Carrying a lower bound's operators from one geometry to the next: 5 electrons in 6 orbitals of H₂B···H···SiH₃ with H1 1.28 Å from B and 1.86 Å from Si

The reacting complex H₂B···H···SiH₃, with H1 1.28 Å from B and 1.86 Å from Si, in a straight line. Bond lengths in Å: Si–H6 1.46. We keep 5 electrons in 6 localized ROHF/6-31G* orbitals of the doublet, and freeze the other 20. Filled in the mean field: 1 = σ(H1–B), 2 = σ(Si–H6). Half filled: 3 = sp(B) − sp(Si). Empty: 4 = p(B), 5 = σ*(Si–H6), 6 = σ*(H1–B).

Let a_p and b_p remove an up and a down electron from orbital p, and E_pq = a_p†a_q + b_p†b_q. Then H = Σ h_pq E_pq + ½ Σ (pq|rs) (E_pq E_rs − δ_qr E_ps) is defined by these rounded integrals, with h_pq = h_qp and (pq|rs) = (qp|rs) = (rs|pq). Any others are set to zero. That can drop small repulsion integrals, apart from their mean field, which we add to h. With that and the rounding, this H is only a model of the active space. Energies are in millihartree.
h11 = −1923, h22 = −1823, h33 = −1458, h44 = −1123, h55 = −1152, h66 = −1045, h12 = −36, h13 = 51, h15 = −21, h16 = −183, h23 = 52, h25 = 3, h26 = 27, h35 = 62, h36 = −22, h56 = 29
(11|11) = 583, (11|22) = 206, (11|33) = 352, (11|44) = 370, (11|55) = 219, (11|66) = 549, (22|22) = 583, (22|33) = 289, (22|44) = 142, (22|55) = 488, (22|66) = 203, (33|33) = 366, (33|44) = 242, (33|55) = 300, (33|66) = 333, (44|44) = 482, (44|55) = 148, (44|66) = 381, (55|55) = 460, (55|66) = 214, (66|66) = 560
(12|12) = 2, (13|13) = 65, (14|14) = 25, (15|15) = 4, (16|16) = 127, (23|23) = 20, (25|25) = 112, (26|26) = 3, (34|34) = 10, (35|35) = 24, (36|36) = 45, (46|46) = 24, (56|56) = 4
(11|13) = 62, (11|16) = 103, (11|23) = −30, (11|25) = 23, (11|26) = −6, (11|36) = −44, (11|56) = −4, (22|13) = −43, (22|15) = 14, (22|16) = 14, (22|23) = 24, (22|25) = −80, (22|26) = −4, (22|35) = −43, (22|36) = 49, (22|56) = −16, (33|12) = 7, (33|13) = −31, (33|16) = 29, (33|23) = −24, (33|25) = 34, (33|26) = −9, (33|35) = −2, (33|36) = 21, (33|56) = −3, (44|12) = −4, (44|13) = 80, (44|16) = −43, (44|23) = −16, (44|25) = 10, (44|26) = 2, (44|36) = −82, (44|56) = −3, (55|13) = −46, (55|15) = 7, (55|16) = 17, (55|23) = 18, (55|25) = −65, (55|26) = −2, (55|35) = −24, (55|36) = 49, (55|56) = −9, (66|12) = −2, (66|13) = 60, (66|16) = 106, (66|23) = −25, (66|25) = 22, (66|26) = −5, (66|36) = −47, (66|56) = −3
(12|13) = −7, (12|16) = 2, (12|23) = −5, (12|25) = 6, (12|26) = −2, (12|35) = −3, (12|36) = 4, (13|16) = −20, (13|23) = 4, (13|25) = −9, (13|26) = 5, (13|35) = 2, (13|36) = −43, (14|34) = 15, (14|46) = −21, (15|23) = −3, (15|25) = −3, (15|35) = −8, (15|56) = −3, (16|23) = −5, (16|25) = 4, (16|26) = −4, (16|36) = 26, (23|25) = −24, (23|26) = 7, (23|35) = 7, (23|56) = 4, (25|26) = −8, (25|35) = 18, (25|36) = 8, (25|56) = 4, (26|35) = 4, (26|36) = −4, (26|56) = 2, (34|46) = −14, (35|56) = 9

E₀ is the lowest energy of this finite-basis H for 5 electrons with total spin 1/2. ⟨H⟩ is linear in the moments γ_pq = ⟨E_pq⟩ and Γ(pq|rs) = ⟨E_pq E_rs⟩ − δ_qr γ_ps, the spin-free one- and two-electron reduced density matrices (RDMs). As H is real, we can take the state to be real, with γ_pq = γ_qp and Γ(pq|rs) = Γ(rs|pq) = Γ(qp|sr). Minimizing ⟨H⟩ over all values of the moments that meet a chosen set of necessary conditions is a semidefinite program, and gives a lower bound (the variational 2-RDM method, or bootstrap).

Our operators are the excitations E_pq, the triplet excitations M_pq = √6 b_p†a_q, the singlet pairs S_pq = b_q a_p + b_p a_q, the triplet pairs T_pq = √6 a_q a_p, the hole pairs S† and T†, and c_p = √2 a_p and c†. The square roots only clear fractions. Averaging a state over all directions of its spin leaves γ and Γ unchanged, so we always do so, for trial states too. Then γ and Γ determine the averages of our operators' products. Normal ordering gives
⟨E_pq†E_rs⟩ = δ_pr γ_qs + Γ(qp|rs)
⟨M_pq†M_rs⟩ = 3δ_pr γ_qs − Γ(qp|rs) − 2Γ(qs|rp)
⟨S_pq†S_rs⟩ = Γ(pr|qs) + Γ(ps|qr)
For holes, add 2δ_pq w_rs + 2δ_rs w_pq − δ_ps w_rq − δ_rq w_ps to each Γ(pq|rs), where w = δ − γ.

The N-representability conditions that we impose are:
- Sum rules, two for the number of electrons and one for the total spin: Σ γ_pp = 5, Σ_r Γ(pq|rr) = 4γ_pq and Σ Γ(pq|qp) = −4.
- Box bounds: 0 ≤ γ_pp ≤ 2, 0 ≤ Γ(pp|qq) ≤ 4, and any other γ is within ±1 and Γ within ±2.
- ⟨A†A⟩ ≥ 0 for each single operator A above.
- The square O†O has ⟨O†O⟩ ≥ 0 for every real combination O of the operators in a chosen basis, so that their moment matrix ⟨A†B⟩ is positive semidefinite. It has a block for each type of operator, and the constant 1 counts as type E. Complete blocks give the P (S, T), Q (S†, T†) and G (E, M) conditions.

This H is small enough to diagonalize, so we do that first. To make a trial state, we take the main kets of the exact lowest state, and optimize and round their amplitudes. This trial state, which we don't normalize, gives an upper bound. In its kets, pq creates the singlet pair a_p†b_q† + a_q†b_p†, pp creates a_p†b_p†, and a lone p creates a_p†.
ψ = 200|11 22 3⟩ − 17|11 55 3⟩ − 15|22 66 3⟩ + 11|13 22 6⟩ − 5|11 33 5⟩ + 5|16 22 3⟩ − 5|22 44 3⟩ + 4|11 55 2⟩ + 4|22 44 1⟩ + 4|22 66 1⟩ − 3|22 33 6⟩ − 2|11 23 5⟩ + |11 56 3⟩ − |13 55 6⟩ − |25 33 1⟩ + |26 33 1⟩ + |55 66 3⟩
Its energy is U ≈ −5793.073, and its correlation energy, counted from its first ket, is 26. The orbitals hold 1.98, 1.98, 1.00, 0.00, 0.02 and 0.02 electrons. By the gap we mean U minus the lower bound, and by a gain or loss a rise or fall of the lower bound. We also solve with complete blocks beforehand, and use that bound and E₀ to judge our progress and decide when to stop.

We start from 15 operators, and add 32 by a quick search that, after each solve, takes the candidate with the highest estimated gain per operator. That gives this basis:
Complete blocks: T
Block E: E52, E55
Block M: M11, M13, M16, M31, M36, M61, M63, M66
Block S: S11, S13, S14, S16, S23, S34, S36, S44, S46, S66
Block S†: all but S11†, S14†, S16†, S24†, S34†, S44†, S45†, S46† and S66†
The bound is then −6481.

At each step we look for single operators or small groups that would rule out the current minimizer, and shortlist them, mainly by cheap estimates that use ψ. We try each candidate by solving again, and keep the one that raises the bound most per operator. Those that we show or work through are picked afterwards: the winner, and a sample that favours large gains and violations. Choices are made before rounding, and ties or very near ties are broken arbitrarily. Gains, losses and computed bounds follow from the rounded gaps, so a very small gain or loss shows as zero. Moments, matrix entries, weights and other diagnostics are each rounded from unrounded values, so they can disagree in the last digits, or show as zero when small. Numbers are computed in floating point unless they are called proved. Proved bounds are rounded outwards, and the windows between them come from the printed numbers, as do percentages. By the minimizer we mean the optimal moments, taken near their analytic centre if they aren't unique.

The dual solution is a certificate: it writes ⟨H⟩ as the bound plus nonnegative terms, such as weighted squares. A term's slack is its value in ψ, so the slacks add up to the gap and show where the bound, or ψ, falls short. In a tight certificate, an operator's square can therefore have a large weight only if the operator nearly annihilates ψ. A certificate's split into squares isn't unique, so squares that we quote in different places can come from different splits. In tables, O combines the new operators, and perhaps some already in the basis, so that its square has a negative average at the minimizer.

Step 1. The gap is 688. We try 30 candidates, and show 8.
Terms with most slack, taking at most one from each block: the square of S35† + 0.54 S25† − 0.41 S22† − 0.37 S55† + … with weight 52 has 85; the square of T23 + 0.6 T12 + 0.59 T26 − 0.51 T25 + … with weight 16 has 83; the square of S13 − 0.55 S23 + 0.33 S66 − 0.25 S36 + … with weight 59 has 76.
The off-diagonal moments that lower the minimizer's energy most, relative to ψ, are Γ(13|44) = −0.84 (0.00 in ψ; coefficient 160 in ⟨H⟩, counting every term with this moment), γ35 = −1 (0.00 in ψ; coefficient 124 in ⟨H⟩), γ23 = −1 (0.00 in ψ; coefficient 104 in ⟨H⟩) and Γ(22|25) = 0.51 (0.01 in ψ; coefficient −160 in ⟨H⟩).
add | O | ⟨O†O⟩ | in ψ | gain
M12 | M12 − 0.9 M11 | −12 | 0.1 | 94
M15 | M15 + M16 | −17 | <0.1 | 11
M26 | M16 + M26 | −12 | <0.1 | 70
M32 | M36 + 0.9 M32 − 0.8 M11 | −4.5 | 2.4 | 25
S33 | S33 + S44 | −8.0 | 0.01 | 81
S55 | S16 − S55 | −7.8 | 0.03 | 56
S16† | S15† − S16† | −9.3 | 0.02 | 46
T12†, T13† | T13† − 0.9 T12† | −8.9 | 0.02 | 43
We keep M12, which moves an electron from σ(Si–H6) to σ(H1–B) and flips its spin. Since M12 puts an electron into the nearly full σ(H1–B), it nearly annihilates ψ, and its square averages to only 0.054 there. The new certificate has M12 in the square of M12 + 0.38 M13 − 0.06 M31 − 0.04 M36 + …, with weight 37, and its cross terms with M12 supply −56 of the coefficient −60 of Γ(11|23) in ⟨H⟩.

Step 2. The gap is 594. We try 30 candidates, and show 7.
add | O | ⟨O†O⟩ | in ψ | gain
E23 | E55 + 0.8 E23 | −0.38 | 0.032 | 26
M21 | M12 − M21 | −12 | 0.1 | 70
M26 | M12 + M26 | −12 | 0.1 | 63
M56 | M56 + 0.9 M11 | −10 | 0.1 | 4
M62 | M16 + 0.7 M62 | −5.8 | 2.9 | 48
S24 | S24 + S46 | −7.4 | <0.01 | 32
S66† | S22† + S25† + S66† | −12 | 4.0 | 49
We keep M21, which moves an electron from σ(H1–B) to σ(Si–H6) and flips its spin. Since M21 puts an electron into the nearly full σ(Si–H6), it nearly annihilates ψ, and its square averages to only 0.049 there. The new certificate has M21 in the square of M21 + 0.22 M11 − 0.11 M31 − 0.08 M61 + …, with weight 49.

Steps 3 to 24, showing only what we keep:
step | gap | add | O | ⟨O†O⟩ | in ψ | gain
3 | 524 | M26 | M12 + M26 | −12 | 0.1 | 59
4 | 465 | S33 | S33 + S44 | −8.0 | 0.01 | 45
5 | 420 | S55 | S16 − S55 | −7.7 | 0.03 | 49
6 | 371 | M15 | M15 + M16 | −18 | <0.1 | 42
7 | 329 | M55 | M15 + M55 | −8.8 | <0.01 | 46
8 | 283.2 | S11† | S11† + S13† | −1.2 | 0.05 | 24.7
9 | 258.5 | S25 | S25 + S66 | −7.9 | 0.02 | 20.3
10 | 238.2 | S35 | S35 − S55 | −3.9 | 0.05 | 62.9
11 | 175.3 | S22 | S66 + 0.7 S22 | −4.0 | 2.0 | 26.9
12 | 148.4 | M56 | M55 + M56 | −6.4 | 0.05 | 16.5
13 | 131.9 | E13, E44 | E13 + 0.7 E44 | −0.62 | 0.014 | 24.7
14 | 107.2 | E63 | E13 − 0.5 E63 | −0.21 | 0.17 | 15.9
15 | 91.3 | E12 | E12 − 0.9 E44 | −1.9 | 0.02 | 13.8
16 | 77.5 | E25 | E25 − 0.9 E13 − 0.7 E44 | −1.2 | 0.03 | 11.2
17 | 66.3 | E11, E15, E22, E35 | E15 − E44 − 0.8 E35 − 0.6 E11 + 0.5 E22 | −3.4 | 0.06 | 29.0
18 | 37.3 | E16 | E16 + E25 + 0.3 E52 | −0.14 | 0.11 | 6.0
19 | 31.3 | E66 | E35 + 0.8 E11 − 0.8 E22 + 0.8 E66 | −0.068 | 0.024 | 2.8
20 | 28.45 | E62 | E13 + 0.6 E44 + 0.2 E62 − 0.2 E63 | −0.075 | 0.093 | 3.77
21 | 24.68 | E36 | E36 + 0.9 E25 | −0.094 | 0.027 | 3.64
22 | 21.04 | M33 | M16 + 0.1 M33 − 0.1 M61 | −0.029 | 0.013 | 3.19
23 | 17.85 | 1 | E15 + 0.63 E11 + 0.6 E66 + 0.5 E13 + 0.4 E44 − 1.3 | −0.019 | 0.0049 | 2.17
24 | 15.68 | E23 | E23 − 0.8 E16 + 0.6 E44 | −0.071 | 0.018 | 1.57

With 28 operators added, the gap is 14.11. We stop here to keep the program small. The gap misses our target of 10.87 by a factor of about 1.30, so we loosen our target for the next geometry by that factor. We try removing each operator in turn, and drop 10 that add little. We keep these, with a gap of 15.16:
Block E: 1, E11, E12, E13, E15, E16, E22, E23, E25, E35, E36, E44, E52, E55, E62, E63, E66
Block M: M11, M13, M16, M21, M26, M31, M33, M36, M55, M56, M61, M63, M66
Block S: all but S12, S15, S24, S26, S45 and S56
Block S†: all but S14†, S15†, S16†, S24†, S34†, S44†, S45†, S46† and S66†
Block T: T14, T25, T26, T34, T35, T36, T46, T56

The sum-of-squares certificate for the conditions that we chose, rounded to rational numbers and verified in exact arithmetic, proves E₀ ≥ −5808.24. These are some of its main squares:
weight | operator | slack
203 | M16 − 0.17 M11 − 0.12 M66 + 0.1 M36 + … | 1.1
165 | E11 + 0.91 E66 + 0.59 E13 − 1.5 + … | 1.7
117 | S55 − 0.35 S25 + 0.11 S22 + 0.06 S23 + … | 0.6
109 | S22† − 0.4 S25† + 0.11 S55† − 0.09 S35† + … | 0.6
The sum E11 + E66 counts the electrons in σ(H1–B) and σ*(H1–B) together, and that number fluctuates much less than its parts: its variance is 0.0036 in ψ, against 0.031 for E11 alone.
To see why S55 and S22 go together, note that S55|11 55 3⟩ = S22|11 22 3⟩. These kets have amplitudes −17 and 200 in ψ, so they cancel in S55 + 0.085 S22. Its square averages to 0.0017 in ψ, against 0.030 for S55 alone.
Note that S22†|11 55 3⟩ = S55†|11 22 3⟩. These kets have amplitudes −17 and 200 in ψ, so they cancel in S22† + 0.085 S55†. Its square averages to 0.0027 in ψ, against 0.031 for S22† alone.

With the trial state, we have proved −5808.24 ≤ E₀ ≤ −5793.07, a window of 15.17, or 58% of ψ's correlation energy. Our earlier diagonalization gave E₀ ≈ −5793.59, so the lower bound is off by 14.65 and the upper by 0.52.

The next geometry: 5 electrons in 6 orbitals of H₂B···H···SiH₃ with H1 2.46 Å from B and 1.47 Å from Si. The orbitals are now 1 = σ(H1–Si), 2 = σ(Si–H6), 3 = sp(B), 4 = p(B), 5 = σ*(Si–H6), 6 = σ*(H1–Si). We number each geometry's orbitals to match the last as well as we can, by their names, integrals and mean-field density, and carry each operator over by those numbers. H now has these integrals:
h11 = −1903, h22 = −1810, h33 = −1097, h44 = −889, h55 = −1159, h66 = −1210, h12 = −76, h13 = 44, h15 = −50, h16 = −66, h23 = 5, h25 = 2, h26 = 65, h35 = 20, h36 = −68, h56 = 67
(11|11) = 584, (11|22) = 270, (11|33) = 241, (11|44) = 186, (11|55) = 295, (11|66) = 494, (22|22) = 590, (22|33) = 137, (22|44) = 117, (22|55) = 491, (22|66) = 292, (33|33) = 508, (33|44) = 426, (33|55) = 146, (33|66) = 218, (44|44) = 481, (44|55) = 123, (44|66) = 172, (55|55) = 459, (55|66) = 307, (66|66) = 466
(12|12) = 6, (13|13) = 12, (15|15) = 16, (16|16) = 117, (25|25) = 115, (26|26) = 16, (34|34) = 40, (36|36) = 9, (56|56) = 20
(11|12) = 6, (11|13) = −37, (11|15) = −2, (11|16) = 93, (11|23) = −4, (11|25) = 41, (11|26) = −32, (11|35) = −3, (11|36) = 16, (11|56) = −21, (22|12) = 7, (22|13) = −21, (22|15) = 31, (22|16) = −40, (22|23) = 8, (22|25) = −87, (22|26) = 2, (22|35) = −10, (22|36) = 22, (22|56) = −26, (33|13) = 34, (33|15) = −3, (33|16) = 41, (33|23) = −7, (33|25) = 10, (33|26) = −10, (33|35) = 6, (33|36) = −38, (33|56) = −8, (44|13) = 26, (44|15) = −2, (44|16) = 27, (44|23) = −5, (44|25) = 7, (44|26) = −7, (44|35) = 5, (44|36) = −36, (44|56) = −6, (55|12) = 4, (55|13) = −23, (55|15) = 18, (55|16) = −38, (55|23) = 6, (55|25) = −67, (55|26) = 2, (55|35) = −7, (55|36) = 22, (55|56) = −14, (66|12) = 4, (66|13) = −29, (66|15) = −2, (66|16) = 79, (66|23) = −2, (66|25) = 39, (66|26) = −21, (66|35) = −2, (66|36) = 17, (66|56) = −12
(12|13) = −2, (12|15) = 7, (12|16) = −8, (12|25) = 8, (12|26) = −7, (12|56) = −7, (13|16) = 6, (13|25) = −5, (13|26) = 2, (13|36) = −6, (14|34) = 4, (15|16) = −8, (15|25) = −5, (15|26) = −7, (15|35) = −3, (15|56) = −14, (16|25) = −7, (16|26) = −5, (16|36) = −11, (16|56) = −6, (23|25) = −4, (23|26) = 3, (23|56) = 2, (25|26) = −11, (25|35) = 3, (25|36) = 4, (25|56) = 8, (26|35) = 2, (26|56) = 13, (34|46) = −6, (35|56) = 4

As before, we first diagonalize H, solve with complete blocks, and make a trial state:
ψ = 500|11 22 3⟩ − 46|22 66 3⟩ − 45|11 55 3⟩ − 6|22 36 1⟩ − 6|22 66 1⟩ + 4|11 56 3⟩ − 4|11 66 3⟩ − 4|12 55 3⟩ − 4|12 66 3⟩ + 4|22 33 6⟩ − 4|22 55 3⟩ + 4|55 66 3⟩ − 3|12 56 3⟩ − 3|16 22 3⟩ + 3|22 44 1⟩ + 3|22 56 3⟩ − 2|11 33 5⟩ − 2|25 33 1⟩
Its energy is U ≈ −5559.268, and its correlation energy, counted from its first ket, is 22. The orbitals hold 1.98, 1.98, 1.00, 0.00, 0.02 and 0.02 electrons.

With the same 65 operators, the bound is −5580.22 and the gap is 20.95. This is what removing some of them would lose, for the last H and for this one:
operator | loss before | loss now
E22 | 15.7 | 125.8
E35 | 21.9 | 35.8
E62 | 16.4 | 7.62
M16 | 7.55 | 29.8
S22 | 16.7 | 61.3
S35 | 1.22 | 0.15
S36 | 71.4 | 30.4
S55 | 41.0 | 106.2
S36† | 0.86 | 0.14

Steps 1 to 3, showing only what we keep:
step | gap | add | O | ⟨O†O⟩ | in ψ | gain
1 | 20.95 | E65 | E16 − E65 | −0.47 | 0.034 | 6.10
2 | 14.85 | E61 | E16 − 0.7 E35 − 0.6 E15 + 0.2 E61 | −0.045 | 0.026 | 3.78
3 | 11.07 | E26 | E26 + E44 | −0.25 | 0.001 | 1.72

If a square averages to −v at the minimizer, forcing it up to zero should raise the bound by about kv²/2, where k is its stiffness. A new operator often gains more than that, since it allows other squares too. One extra solve gives the stiffness of every square: 1/k = gᵀ(∇²Φ)⁻¹g, where g is the gradient of that average with respect to the independent moments, and Φ = −μ Σ log det is the interior-point solver's barrier, summed over the blocks and scalar inequalities, at the central path's point with μ = gap/200. These estimates can be a poor guide, so we leave them out at steps where box bounds account for much of the gap.

Step 4. The gap is 9.35. We try 29 candidates, and show 10.
Terms with most slack: the square of E11 + 0.93 E66 + 0.59 E55 − 2.96 + … with weight 100 has 1.8; the square of S12† − 0.69 S26† + 0.67 S11† + 0.19 S22† + … with weight 26 has 1.3; the square of S55 + 0.66 S66 − 0.36 S16 − 0.25 S25 + … with weight 78 has 1.0.
(a) The minimizer has Γ(26|65) = −0.036 (0.00 in ψ; coefficient 26 in ⟨H⟩), Γ(25|65) = −0.040 (0.00 in ψ; coefficient 16 in ⟨H⟩), γ55 = 0.03, γ56 = −0.004, γ66 = 0.025, Γ(25|52) = 0.00, Γ(25|62) = −0.003, Γ(26|62) = −0.02 and Γ(56|65) = −0.013. For O = E56 + 0.8 E26 + 0.6 E25,
⟨O†O⟩ = [γ66 + Γ(56|65)] + 0.64[γ66 + Γ(26|62)] + 0.36[γ55 + Γ(25|52)] + 1.6Γ(26|65) + 1.2Γ(25|65) + 0.96[γ56 + Γ(25|62)] = 0.012 + 0.003 + 0.011 − 0.058 − 0.048 − 0.007 = −0.087, against 0.023 in ψ.
Adding E56 would give the enlarged matrix the lowest eigenvalue −0.056, whose eigenvector's square has stiffness 610, which suggests a gain of 1.0. It gains 1.58.
(b) The minimizer has γ12 = 0.016 (0.003 in ψ; coefficient −152 in ⟨H⟩) and Γ(15|16) = 0.06 (0.01 in ψ; coefficient −16 in ⟨H⟩). For A = S11†, B = S12†, C = S56† and D = S66†,
⟨A†A⟩ = 4 − 4γ11 + 2Γ(11|11) = 0.045
⟨A†B⟩ = −2γ12 + 2Γ(11|12) = −0.025, ⟨B†B⟩ = 2 − γ11 − γ22 + Γ(11|22) + Γ(12|21) = 0.035
⟨A†C⟩ = 2Γ(15|16) = 0.121, ⟨B†C⟩ = Γ(15|26) + Γ(16|25) = 0.10, ⟨C†C⟩ = 2 − γ55 − γ66 + Γ(55|66) + Γ(56|65) = 1.96
⟨A†D⟩ = 2Γ(16|16) = −0.424, ⟨B†D⟩ = 2Γ(16|26) = 0.10, ⟨C†D⟩ = −2γ56 + 2Γ(56|66) = 0.00, ⟨D†D⟩ = 4 − 4γ66 + 2Γ(66|66) = 3.95
So O = A + 0.5B − 0.1C + 0.1D has ⟨O†O⟩ = −0.021, against 0.014 in ψ.
Adding S66† would give eigenvalue −0.027 and stiffness 2100, so we expect 0.77. It gains 1.16.
Gains from other candidates: E21 → 0.70; M12 → 0.39; M22 → 1.07; M25 → 1.11; M51 → 0.20; M65 → 0.48; S12 → 1.06; S26 → 0.93.
We keep E56, which moves an electron from σ*(H1–Si) to σ*(Si–H6).

Step 5. The gap is 7.77. We try 29 candidates, and show 10.
Slack in each block or other part of the certificate, leaving out any that rounds to zero: single operators 0.1, E 4.1, M 1.0, S 0.8, S† 1.7, T 0.1.
(a) The minimizer has Γ(13|52) = −0.027 (−0.001 in ψ; coefficient −10 in ⟨H⟩) and Γ(13|31) = −0.961 (−0.991 in ψ; coefficient 12 in ⟨H⟩). For A = M13, B = M25, C = M63 and D = M31,
⟨A†A⟩ = 3γ33 − 2Γ(11|33) − Γ(13|31) = 0.0146
⟨A†B⟩ = −2Γ(12|53) − Γ(13|52) = 0.0315, ⟨B†B⟩ = 3γ55 − 2Γ(22|55) − Γ(25|52) = 0.071
⟨A†C⟩ = −Γ(13|36) − 2Γ(16|33) = −0.052, ⟨B†C⟩ = −Γ(25|36) − 2Γ(26|35) = 0.17, ⟨C†C⟩ = 3γ33 − 2Γ(33|66) − Γ(36|63) = 2.96
⟨A†D⟩ = −3Γ(13|13) = 0.027, ⟨B†D⟩ = −Γ(13|25) − 2Γ(15|23) = 0.22, ⟨C†D⟩ = −3Γ(13|63) = 0.00, ⟨D†D⟩ = 3γ11 − 2Γ(11|33) − Γ(13|31) = 2.95
So O = A − 0.6B + 0.05C + 0.04D has ⟨O†O⟩ = −0.0093, against 0.055 in ψ.
Adding M25 would give eigenvalue −0.016 and stiffness 390, so we expect 0.05. It gains 0.18.
(b) The minimizer has Γ(13|25) = 0.24 (0.01 in ψ; coefficient −10 in ⟨H⟩), γ11 = 1.98, γ22 = 1.98, γ55 = 0.024, Γ(13|31) = −0.96, Γ(13|52) = −0.03, Γ(25|25) = −0.21 and Γ(25|52) = 0.000. For O = E25 − 0.2 E31 + 0.1 E52,
⟨O†O⟩ = [γ55 + Γ(25|52)] + 0.04[γ11 + Γ(13|31)] + 0.01[γ22 + Γ(25|52)] − 0.4Γ(13|25) + 0.2Γ(25|25) − 0.04Γ(13|52) = 0.024 + 0.041 + 0.020 − 0.096 − 0.042 + 0.001 = −0.052, against 0.037 in ψ.
Adding E31 would give eigenvalue −0.060 and stiffness 340, so we expect 0.61. It gains 1.36.
Gains from other candidates: E21 → 0.60; E32 → 0.56; M22 → 0.66; M52 → 0.44; S12 → 0.99; S66† → 0.90; T16 → 0.09; T16† and T26† → 0.16.
We keep E31, which moves an electron from σ(H1–Si) to sp(B).

Step 6. The gap is 6.41. We try 29 candidates, and show 10.
Terms with most slack: the square of E22 − 0.9 E65 + 0.85 E55 − 1.41 + … with weight 41 has 1.0; the square of S12† + 0.77 S11† − 0.36 S26† − 0.23 S23† + … with weight 23 has 1.0; the square of M55 + 0.8 M21 + 0.72 M11 + 0.14 M66 + … with weight 21 has 0.6.
(a) The minimizer has Γ(26|35) = −0.10 (0.00 in ψ; coefficient 4 in ⟨H⟩) and Γ(12|53) = −0.006 (0.000 in ψ; coefficient 0 in ⟨H⟩). For A = S23†, B = S15† and C = S56†,
⟨A†A⟩ = 2 − γ22 − γ33 + Γ(22|33) + Γ(23|32) = 0.0087
⟨A†B⟩ = Γ(12|53) + Γ(13|52) = −0.0095, ⟨B†B⟩ = 2 − γ11 − γ55 + Γ(11|55) + Γ(15|51) = 0.011
⟨A†C⟩ = Γ(25|36) + Γ(26|35) = −0.118, ⟨B†C⟩ = −γ16 + Γ(15|56) + Γ(16|55) = 0.00, ⟨C†C⟩ = 2 − γ55 − γ66 + Γ(55|66) + Γ(56|65) = 1.97
So O = A + 0.6B + 0.06C has ⟨O†O⟩ = −0.0058, against 0.021 in ψ.
Adding S15† would give eigenvalue −0.0071 and stiffness 760, so we expect 0.02. It gains 0.07.
(b) The minimizer has Γ(15|25) = 0.105 (0.02 in ψ; coefficient −10 in ⟨H⟩), Γ(25|25) = −0.211 (−0.178 in ψ; coefficient 115 in ⟨H⟩), Γ(11|22) = 3.94, Γ(12|21) = −1.95, Γ(12|22) = 0.00, Γ(22|22) = 1.98 and Γ(55|55) = 0.024. For O = S55 − 0.1 S12 + 0.1 S22,
⟨O†O⟩ = 2Γ(55|55) + 0.01[Γ(11|22) + Γ(12|21)] + 0.02Γ(22|22) − 0.4Γ(15|25) + 0.4Γ(25|25) − 0.04Γ(12|22) = 0.048 + 0.020 + 0.040 − 0.042 − 0.084 + 0.000 = −0.018, against 0.015 in ψ.
Adding S12 would give eigenvalue −0.027 and stiffness 1000, so we expect 0.36. It gains 1.03.
(c) The minimizer has Γ(12|21) = −1.945 (−1.965 in ψ; coefficient 6 in ⟨H⟩), γ11 = 1.977, γ22 = 1.977, Γ(11|11) = 1.975, Γ(11|22) = 3.936 and Γ(22|22) = 1.977. For O = M22 + 0.9 M11,
⟨O†O⟩ = [3γ22 − 3Γ(22|22)] + 0.81[3γ11 − 3Γ(11|11)] − 1.8[Γ(11|22) + 2Γ(12|21)] = 0.000 + 0.005 − 0.083 = −0.078, against 0.0011 in ψ.
Adding M22 would give eigenvalue −0.052 and stiffness 250, so we expect 0.34. It gains 0.82.
Gains from other candidates: E51 → 0.76; E53 → 0.12; M12 → 0.37; M51 → 0.15; M65 → 0.04; S15 → 0.20; S66† → 0.83.
We keep S12, which takes a singlet pair from σ(H1–Si) and σ(Si–H6). The new certificate has S12 in the square of S55 + 0.85 S66 − 0.65 S16 − 0.05 S12 + …, with weight 67.

Step 7. The gap is 5.38. We try 30 candidates, and show 9.
Off the diagonal, the energy is lowered most by Γ(25|25) = −0.204 (−0.178 in ψ; coefficient 115 in ⟨H⟩), Γ(16|16) = −0.201 (−0.182 in ψ; coefficient 117 in ⟨H⟩) and Γ(22|25) = 0.011 (0.000 in ψ; coefficient −174 in ⟨H⟩).
add | lowest eigenvector of the enlarged matrix | eigenvalue −v | eigenvector's square in ψ | k | kv²/2 | gain
E51 | 0.8 E26 + 0.5 E16 − 0.2 E15 − 0.07 E51 + … | −0.0089 | 0.010 | 6400 | 0.25 | 0.45
M12 | 0.7 M12 − 0.6 M11 + 0.3 M55 + 0.2 M26 + … | −0.014 | 0.022 | 350 | 0.03 | 0.10
M25 | 0.8 M16 − 0.5 M25 + 0.2 M13 + 0.2 M66 + … | −0.0090 | 0.023 | 720 | 0.03 | 0.09
M25, M52 | 0.8 M25 − 0.5 M16 + 0.3 M36 − 0.2 M13 + … | −0.075 | 0.031 | 160 | 0.45 | 0.88
M32 | M16 − 0.1 M61 − 0.06 M36 − 0.024 M32 + … | −0.0018 | 0.0045 | 11000 | 0.02 | 0.04
M52 | 0.9 M16 − 0.4 M36 + 0.1 M26 + 0.05 M52 + … | −0.015 | 0.019 | 2000 | 0.23 | 0.57
S56 | 0.8 S56 + 0.6 S33 − 0.1 S66 + 0.1 S23 + … | −0.064 | 0.019 | 2.9 | 0.01 | 0.44
S66† | 0.9 S11† + 0.4 S22† + 0.3 S12† + 0.09 S66† + … | −0.024 | 0.011 | 2700 | 0.78 | 0.80
T15†, T16†, T25† | 0.8 T25† + 0.4 T15† − 0.4 T16† | −0.012 | 0.0072 | 2000 | 0.14 | 0.30
We keep S66†, which puts a singlet pair into σ*(H1–Si). Note that S11†|22 66 3⟩ = S66†|11 22 3⟩. These kets have amplitudes −46 and 500 in ψ, so they cancel in S11† + 0.092 S66†. Its square averages to 0.00080 in ψ, against 0.034 for S11† alone. The new certificate has S66† in the square of S11† + 0.51 S12† − 0.32 S26† + 0.09 S66† + …, with weight 50, and its cross terms with S66† supply 19 of the coefficient 117 of Γ(16|16) in ⟨H⟩.

With 7 operators added, the gap is 4.58. We stop here, because the gap meets our loosened target of 4.95, though it misses the original one of 3.82. Complete blocks would leave 1.237. We try removing each operator in turn, and drop 13 that add little. We keep these, with a gap of 4.92:
Block E: all but E14, E21, E24, E32, E33, E34, E41, E42, E43, E45, E46, E51, E53, E54 and E64
Block M: M11, M16, M21, M26, M31, M33, M55, M56, M61, M66
Block S: all but S15, S24, S26, S35, S45 and S56
Block S†: all but S13†, S14†, S15†, S16†, S24†, S34†, S44†, S45† and S46†

The sum-of-squares certificate for the conditions that we chose, rounded to rational numbers and verified in exact arithmetic, proves E₀ ≥ −5564.20. These are some of its main squares:
weight | operator | slack
307 | E22 + 0.97 E55 + 0.68 E66 − 3.24 + … | 0.29
177 | E11 + 0.94 E66 + 0.24 E25 − 2 + … | 0.23
115 | S22† − 0.29 S25† + 0.1 S55† − 0.05 S12† + … | 0.09
109 | S55 − 0.22 S25 + 0.12 S66 + 0.1 S22 + … | 0.17
The sum E22 + E55 counts the electrons in σ(Si–H6) and σ*(Si–H6) together, and that number fluctuates much less than its parts: its variance is 0.0010 in ψ, against 0.033 for E22 alone.

With the trial state, we have proved −5564.20 ≤ E₀ ≤ −5559.26, a window of 4.94, or 22% of ψ's correlation energy. Our earlier diagonalization gave E₀ ≈ −5559.40, so the lower bound is off by 4.80 and the upper by 0.14.

Here is a summary, with the gap that each H has if we give it the final basis, or complete blocks:
H1–B minus H1–Si in Å | gap at first | added | dropped | kept | gap then | with the final basis | with complete blocks
−0.58 | 688 | 28 | 10 | 65 | 15.16 | 11.61 | 3.92
0.99 | 20.95 | 7 | 13 | 59 | 4.92 | 4.92 | 1.237